Onsager's bound for 76 ions in a round harmonic trap

76 classical point ions move in three dimensions: 40 of kind A (charge q = 1, stiffness s = 1), 6 of kind B (charge q = 1, stiffness s = 3), 20 of kind C (charge q = 2, stiffness s = 4) and 10 of kind D (charge q = 1, stiffness s = 8). A pair at distance r has the energy qq′/r, and the trap gives each particle qsρ²/2, where ρ is its distance from the centre. Enclose the lowest energy E₀.

Bounds are rounded outwards (lower ones down, upper ones up). Percentage gaps come from the printed bounds.

Onsager's idea is to smear each charge over a ball of radius a. By Newton's theorem that can only lower the repulsions, and it adds the self-energy 3q²/(5a). The result is a charged fluid, whose energy is convex in its density, so it can't lie below the fluid's equilibrium.

The fluid. A layer that encloses the charge y balances at ρ³ = y/s, and adds (3/2)(sy²)^(1/3) per unit charge, whose integral is 0.9(sy⁵)^(1/3). Stiffer kinds lie inside, with empty gaps between them.
kind | y | ρ | energy
D | 0 to 10 | 0 to 1.077 | 83.5
C | 10 to 50 | 1.357 to 2.321 | 903.2
B | 50 to 56 | 2.554 to 2.653 | 183.1
A | 56 to 96 | 3.826 to 4.579 | 1073.7
The total is 2243.5.

Smearing also raises a particle's trap energy by (3/10)qsa². The two costs are least at a³ = q/s, when the ball has the fluid's density, and then total 0.9q²/a. The table uses the unrounded a.
kind | a | cost each | cost in all
A | 1 | 0.9 | 36.0
B | 0.6934 | 1.29802 | 7.8
C | 0.7937 | 4.53572 | 90.7
D | 0.5 | 1.8 | 18.0
Subtracting 152.5 gives E₀ ≥ 2091.0.

The best of 300 numerical descents gives 2091.0 ≤ E₀ ≤ 2102.8. Its particles lie at these ρ:
kind | fluid | crystal | 2a | median distance to the nearest particle of any kind
A | 3.83–4.58 | 40 at 4.15–4.19 | 2.00 | 2.25
B | 2.55–2.65 | 6 at 2.41–2.42 | 1.39 | 1.37
C | 1.36–2.32 | 20 at 1.84–1.90 | 1.59 | 1.29
D | 0.00–1.08 | 10 at 0.71–0.78 | 1.00 | 0.80

Overlapping balls account for 0.7% of the gap (uncertified, from unrounded values): 21 BC pairs within 1.49, the closest at 1.35 (under 0.1%); 43 CC pairs within 1.59, the closest at 1.38 (0.2%); 14 CD pairs within 1.29, the closest at 1.22 (under 0.1%) and 22 DD pairs within 1.00, the closest at 0.78 (0.5%). The rest is the smeared crystal's energy above the fluid's. Relative to the correlation energy, 140.7, by which the crystal undercuts the 2243.5 of the fluid, the gap is 8.4%. Other shapes, each at its best size, do no better:
smearing | lower bound | gap
hollow spheres | 2083.4 | 14%
Gaussian clouds | 2085.9 | 12%
balls of one radius, 0.77 | 2084.6 | 13%

By the virial theorem the trap holds a third of E₀, so in any ground state its energy is between 697.0 and 701.0.